15 spin-polarized electrons on Haldane's sphere at 2l = 29 with Coulomb repulsion

N = 15 spin-polarized electrons share the 30 orbitals of one Landau level on a sphere, a finite shell with l = 29/2. That is one flux quantum below the value 2l = (7/3) N − 5 of Jain's ν = 3/7 state. With n_m the number of pairs of angular momentum 2l − m (m odd), and Haldane's pseudopotentials V_m as coefficients,
H = 0.4612 n₁ + 0.2934 n₃ + 0.2352 n₅ + 0.204 n₇ + 0.1842 n₉ + 0.1705 n₁₁ + 0.1604 n₁₃ + 0.1529 n₁₅ + 0.1471 n₁₇ + 0.1427 n₁₉ + 0.1393 n₂₁ + 0.1368 n₂₃ + 0.1351 n₂₅ + 0.134 n₂₇ + 0.1335 n₂₉.
These are the rounded values for 1/r (in units of e²/εℓ) in the n = 0 Landau level, with r the chord in magnetic lengths ℓ and radius √(29/2). There is no neutralizing background. Bound the ground-state energy E.

Bounds are rounded outwards (lower ones down, upper ones up), and the certificate's constant down. Gaps come from the printed numbers, and the shares of the excess are rounded to sum to 100%.

The 15 numbers n_m ≥ 0 sum to 105. Spread evenly over the pair states they give 23.890, the mean energy of all 1.6×10⁸ states. The occupations 011110000001111111000000011110 of the L_z orbitals give E ≤ 22.842. An unrestricted determinant (0.5 s) gives E ≤ 22.729. Gaps to the best upper bound are given as shares of the 1.161 gained below that mean.

Minimizing ⟨H⟩ over mean n_m, under conditions that every state obeys, bounds E from below. The rank-k density multipole has the square G_k = 15 + 2 Σ R_k(m) n_m ≥ 0, where the 6j symbol in R_k(m) = 30(−1)^m{29/2 29/2 29−m; 29/2 29/2 k} makes it a polynomial in x = (29 − m)(30 − m)/449.5 − 1: R₁ = x, R₂ = (2697 x² + 6 x − 899)/1792.
With G₁ alone, the minimum 19.292 has n₉ ≈ 101.49 and n₁₁ ≈ 3.51, where R₁ ≈ −0.066, −0.239 and G₁ = 0. Dually, with rounded multipliers, every V_m ≥ 0.1893 + 0.0790 R₁, and Σ R_k n_m ≥ −7.5, so E ≥ 105·0.1893 − 7.5·0.0790 ≥ 19.284.
With G₁ and G₂ alone, the minimum 20.790 has n₅ ≈ 36.82, n₇ ≈ 42.95 and n₂₉ ≈ 25.23, where R₂ ≈ −0.332, −0.477, 1.000 and G₁ = G₂ = 0. Dually, again with rounded multipliers, every V_m ≥ 0.2095 + 0.1192 R₁ + 0.0431 R₂, so E ≥ 105·0.2095 − 7.5·0.1623 ≥ 20.780.
With G₁, …, G₃ alone, the minimum 21.626 has n₃ ≈ 20.59, n₅ ≈ 35.35, n₁₅ ≈ 9.42 and n₁₇ ≈ 39.64, where R₃ ≈ −0.400, −0.415, 0.425, 0.288 and G₁ = G₂ = G₃ = 0.
With G₁, …, G₄ alone, the minimum 21.827 has n₃ ≈ 32.05, n₅ ≈ 13.69, n₁₃ ≈ 46.18, n₁₅ ≈ 2.66 and n₂₉ ≈ 10.43, where R₄ ≈ −0.391, −0.006, −0.096, −0.335, 1.000 and G₁ = G₂ = G₃ = G₄ = 0.
Each row gives the bound, and the multipole that its minimum violates most, both from unrounded n_m.
conditions | E ≥ | gap | worst multipole | time
G_k, k ≤ 1 | 19.292 | 296% | G₂ = −88 | <1 ms
G_k, k ≤ 2 | 20.790 | 167% | G₃ = −82 | <1 ms
G_k, k ≤ 3 | 21.626 | 95% | G₄ = −42 | <1 ms
G_k, k ≤ 4 | 21.827 | 78% | G₁₁ = −41 | 1 ms
G_k, k ≤ 5 | 21.890 | 72% | G₁₃ = −19 | 2 ms
G_k, k ≤ 6 | 21.890 | 72% | G₁₃ = −19 | 2 ms
G_k, k ≤ 8 | 21.890 | 72% | G₁₃ = −19 | 3 ms
G_k, k ≤ 10 | 21.894 | 72% | G₁₃ = −16 | 3 ms
G_k, k ≤ 12 | 21.919 | 70% | G₁₃ = −20 | 5 ms
G_k, k ≤ 16 | 21.975 | 65% | all ≥ 0 | 9 ms
Onsager's choice, subtracting the potential's own multipole expansion, gives 19.938 (gap 240%).

A rounded certificate for the full linear program subtracts
0.0964 G₁ + 0.0661 G₂ + 0.0376 G₃ + 0.0159 G₄ + 0.0038 G₅ + 0.0002 G₁₀ + 0.0031 G₁₁ + 0.0063 G₁₂ + 0.0077 G₁₃ + 0.0061 G₁₄ + 0.0027 G₁₅
from H, leaving the constant −3.688500 and pair energies ≥ 0.244337. So E ≥ 105·0.244337 − 3.688500 ≥ 21.966. The best trial state's excess of 0.763 over that sits, by unrounded values, in G₃ (23%), G₂ (23%), G₄ (14%), G₁ (13%), G₁₃ (6%) and G₁₂ (5%), with the other 16% in smaller terms. The unrounded certificate, which isn't printed, proves the stronger 21.975.

For cubic O, O†O + OO† has no three-body part, so it constrains the n_m too. Its positivity for O = a†a†a† (T1: 39 blocks up to 5×5, 0.1 s) gives 22.197 (gap 46%). Adding O = a†a†a (T2: 43 blocks up to 15×15, 0.4 s) gives 22.296 (gap 37%). In all, 22.296 ≤ E ≤ 22.729, with the lower bound from the run with T2, whose own certificate isn't printed.

The mean n_m for m ≤ 19 at each optimum, and the structure factor from all the unrounded n_m (uncertified):
m | x | spread evenly | linear program | + T1, T2 | best trial
1 | 0.81 | 13.76 | 1.64 | 5.20 | 8.30
3 | 0.56 | 12.79 | 30.05 | 21.13 | 16.58
5 | 0.33 | 11.83 | 8.01 | 12.03 | 12.65
7 | 0.13 | 10.86 | 1.92 | 7.60 | 8.95
9 | −0.07 | 9.90 | 12.96 | 9.24 | 9.56
11 | −0.24 | 8.93 | 10.65 | 10.82 | 10.45
13 | −0.39 | 7.97 | 14.77 | 9.82 | 9.35
15 | −0.53 | 7.00 | 4.03 | 7.74 | 7.26
17 | −0.65 | 6.03 | 5.92 | 5.66 | 5.56
19 | −0.76 | 5.07 | 0 | 4.38 | 4.74
G_k/15 for k = 1, …, 12, linear program: 0, 0, 0, 0, 0, 1.78, 2.98, 1.10, 1.06, 0, 0, 0.
+ T1, T2: 0.00, 0.04, 0.13, 0.27, 0.47, 1.59, 1.52, 1.03, 0.71, 0.49, 0.35, 0.25.
Best trial: 0.07, 0.18, 0.31, 0.45, 0.56, 1.12, 1.16, 0.71, 0.64, 0.57, 0.49, 0.42.

Adding ⟨H⟩ ≤ 22.729 and extremizing each quantity proves that every ground state has 5.17 ≤ ⟨n₁⟩ ≤ 10.59, 6.93 ≤ ⟨n₃⟩ ≤ 22.17, 1.61 ≤ ⟨G₇⟩ ≤ 35.52 and G₁ ≤ 4.74. As L(L + 1) = 224.75 G₁, its angular momentum is L ≤ 63/2, out of a possible 225/2.